Ground state of 20 particles with the Yukawa repulsion exp(−r)/r in a 2D quartic trap

20 identical classical particles move in 2 dimensions, each with the energy U = ρ⁴/4 at distance ρ from the centre. Each of the 190 pairs adds v = exp(−r)/r, with r the straight-line distance. Enclose the lowest energy E₀ over all configurations.

Bounds, including the cost of any other n, are rounded outwards (lower ones down, upper ones up). Gaps come from the printed bounds.

The tangent in r² at r = 1.81 gives v ≥ 0.21745 − 0.038777r² (rounded outwards). As Σ_pairs r² ≤ 20 Σρ², each particle is left with U − 0.77554ρ² ≥ −0.60147, and E₀ ≥ 29.2. A regular 20-gon at ρ = 1.44 has the distances 0.451, 0.89, 1.307, 1.693, 2.036, 2.33, 2.566, 2.739, 2.845, 2.88. Unrounded, they give v = 1.415, 0.4614, 0.2069, 0.1087, 0.06408, 0.04176, 0.02994, 0.02360, 0.02045, 0.01949, with U = 1.07495, so E₀ ≤ 69.2.

The best of 600 numerical descents (one mirror line), with its particles grouped by ρ, and with distances and energies from the unrounded positions:
particles | ρ | azimuths φ (°) | nearest r | ΣU | Σv within
1 | 0.0002 | – | 0.841 | 0 | 0
6 | 0.84 to 0.85 | 30 89 150 210 271 330 | 0.74 to 0.76 | 0.7613 | 4.3368
13 | 1.51 to 1.59 | 0 28 56 83 111 138 167 193 222 249 277 304 332 | 0.72 to 0.74 | 18.6282 | 12.1544
Pairs between rows add 3.0566 (1 with 2), 1.7933 (1 with 3), 15.5373 (2 with 3). The total, verified and rounded up, gives E₀ ≤ 56.268.

Let K(x, x′) = Σ_m K_m(ρ, ρ′) cos m(φ − φ′). If each K_m is a positive semidefinite form in a few functions of ρ, then Σ_ij K, with i = j included, is a sum of squares. Subtracting it and sharing the one-body terms among the pairs gives E₀ ≥ 190 min [v − 2K(x, x′) + W(x) + W(x′)] with W = [U − K(x, x)]/19. With functions adapted to the trial configuration above, a semidefinite program picks K at sampled positions, and the minimum is then bounded rigorously on small cells, and far out by the growth of U. Its dual, the relaxed optimum, is a pair distribution that no configuration need have. The table gives its (uncertified) particle count and mean ρ in zones cut midway between the rows above. Gaps are relative to 20a|v′(a)| = 22.6, with a = 0.737 the median nearest distance.
functions for m = 0, 1, … | relaxed optimum | lower bound | gap | seconds
3 2 1 1 1 | 0.36 at 0.28, 8.8 at 0.96, 10.84 at 1.46 | 47.58 | 38% | 5.1
4 3 2 2 1 1 1 | 1.28 at 0.29, 3.01 at 0.85, 15.71 at 1.41 | 52.74 | 16% | 6.0
6 4 4 3 3 2 2 1 1 1 | 0.79 at 0.26, 5.57 at 0.8, 13.64 at 1.52 | 55.789 | 2.1% | 5.9
7 6 5 5 4 4 4 3 3 2 2 2 1 1 1 | 1 at 0.01, 6.34 at 0.86, 12.66 at 1.55 | 56.211 | 0.25% | 15
10 8 8 7 7 6 6 5 5 4 4 4 3 3 2 2 2 2 1 1 1 | 1 at ≈0, 6.26 at 0.86, 12.74 at 1.55 | 56.230 | 0.17% | 28

A harmonic costs nothing on a thin ring where its own sum vanishes. On the trial's largest row, the unrounded angles give Σ_ij cos m(φ − φ′) = 0.0004, 9×10⁻⁷, 1×10⁻⁸, 1×10⁻⁷, 5×10⁻⁶, 0.06, 0.08, 0.0001, 8×10⁻⁷, 9×10⁻⁸, 5×10⁻⁵, 0.06, 168.32, 0.07 for m = 1 to 14. Of the best kernel's gap of 0.038 (with shares from unrounded values), 19% is the trial's Σ_ij K, led by m = 0 (12%). Passing from sampled positions to whole cells loses 62%, and the rest is pairs above the minimum.

The number n of particles with ρ < 1.1875 is 7 in the trial and 7.26 in the best kernel's relaxed optimum. Once n is fixed, pairs with two, one or no particles there can have separate minima. For n = 7 a new kernel gives 21 × 0.284234 + 91 × 0.296122 + 78 × 0.299056 ≥ 56.242. One more kernel is made for n = 0 to 6 together and one for n = 8 to 20 together (94 s in all), and each n takes the best bound from any kernel, the earlier ones included:
n | E, at least
0 to 4 | 56.715
5 | 56.564
6 | 56.396
7 | 56.242
8 | 56.282
9 | 56.429
10 to 20 | 56.578
Every ground state thus has n = 7, and any other n costs at least 0.014 more. In all, 56.242 ≤ E₀ ≤ 56.268, a gap of 0.12% against the tangent's 120%.